A strict-correlation bound on the ground state of three electrons hopping on 9 sites of a kagome lattice

A finite lattice model has three spin-polarized electrons, at most one per site. Along two unit vectors at 60°, the sites are A (0,0), B (2,0), C (0,1), D (1,1), E (2,1), F (3,1), G (0,2), H (2,2), J (2,3):

  A   B
   C D E F
    G   H
         J

The gate-screened pair energy 120(1/r − 1/√(r² + 9)) is rounded to w = 82, 35, 27, 15, 12, 8, 8, 5 at squared distances r² = 1, 3, 4, 7, 9, 12, 13, 19. A trap 25r² around D gives the rounded site energies v = A 75, B 25, C 25, D 0, E 25, F 100, G 25, H 75, J 175. With n_i counting the particles on site i, the Hamiltonian is Ĥ = T + Σ v_i n_i + W, where W is the total repulsion and T hops with amplitude −t = −30 along the bonds AC, BD, BE, CD, CG, DE, DG, EF, EH, FH, HJ. E₀ is its lowest eigenvalue.

Bounds are rounded outwards (lower ones down, upper ones up). Gaps come from the printed numbers.

The pair energies are
   B  C  D  E  F  G  H  J
A 27 82 35 15  8 27  8  5
B    35 82 82 35 27 27 12
C       82 27 12 82 15  8
D          82 27 82 35 15
E             82 35 82 27
F                15 82 35
G                   27 15
H                      82

Upper bounds. Without hopping, a best configuration (list of occupied sites) is AEG, with repulsion 15 + 27 + 35 = 77 and site energy 125, so E₀ ≤ 202. A trial vector from diagonalizing 84 states gives E₀ ≤ 70.21, with ⟨n⟩ = A 0.21, B 0.56, C 0.51, D 0.34, E 0.32, F 0.24, G 0.29, H 0.50, J 0.04 (rounding makes them total 3.01). Gaps are relative to the 131.79 that hopping gains.

Lower bounds. For any potential u, Ĥ = (T + Σ (v_i + u_i) n_i) + (W − Σ u_i n_i). The first part describes free fermions, and is at least the sum of its lowest filled levels, which are rounded down here. The second is classical, and is at least its minimum over the 84 configurations.
1. Take u = 0. The filled levels sum to −65.61 − 15.56 + 26.17 = −55.00. The classical minimum is 44, at ABJ. So E₀ ≥ −11.00 (gap 62%).
2. Take u = −v, which leaves bare hopping. The filled levels sum to −86.29 − 58.69 − 27.20 = −172.18. The classical minimum is 77 + 125 = 202, at AEG (tied with BCH). So E₀ ≥ 29.82 (gap 31%).
3. Take the mean field of the trial occupations, Σ_{j≠i} w_ij ⟨n_j⟩, rounded and shifted: u = (9, 29, 29, 91, 84, 31, 40, 14, 0). The filled levels sum to −7.35 + 25.56 + 56.61 = 74.82. The classical minimum is 70 − 131 = −61, at ADF. So E₀ ≥ 13.82 (gap 43%).
4. Maximize over u, which is Kohn–Sham theory with the strictly correlated functional, and round: u = (12, 69, 63, 121, 90, 28, 66, 36, 0). The filled levels sum to 20.13 + 46.79 + 77.70 = 144.62. The classical minimum is 132 − 223 = −91, at ADE (tied with ADF, ADH, AEG, BCH, CDF, CEJ and DFG). So E₀ ≥ 53.62 (gap 13%).

Before u is rounded, mixtures of the free ground states and of the classical minima share one density, A 0.49, B 0.38, C 0.47, D 0.31, E 0.36, F 0.23, G 0.31, H 0.42, J 0.03 (uncertified). The determinant of the filled levels is itself a trial state, with energy at most 77.4. The gap of 16.59 has two sources: the trial vector lies 4.09 above step 4's sum of levels and 12.50 above its classical minimum. Eight of the vector's likeliest configurations are
configuration | repulsion W | Σu | W − Σu above its minimum | probability
BCH | 35 + 27 + 15 = 77 | 168 | 0 | 0.147
BGH | 27 + 27 + 27 = 81 | 171 | 1 | 0.082
CDH | 82 + 15 + 35 = 132 | 220 | 3 | 0.069
BCF | 35 + 35 + 12 = 82 | 160 | 13 | 0.065
BCE | 35 + 82 + 27 = 144 | 222 | 13 | 0.061
BFG | 35 + 27 + 15 = 77 | 163 | 5 | 0.040
ADH | 35 + 8 + 35 = 78 | 169 | 0 | 0.039
CDF | 82 + 12 + 27 = 121 | 212 | 0 | 0.037

Changing the hopping, with u optimized anew and each gap relative to that hopping's gain:
t | E₀ ≥, with u = 0 | E₀ ≥, best u | E₀ ≤ | gap
2 | 89.8 | 195.42 | 200.24 | 274%
5 | 83.3 | 183.08 | 192.74 | 104%
15 | 55.7 | 133.77 | 149.41 | 30%
30 | −11.0 | 53.62 | 70.21 | 13%
50 | −116.0 | −56.63 | −40.51 | 6.6%
200 | −960.8 | −909.60 | −893.45 | 1.5%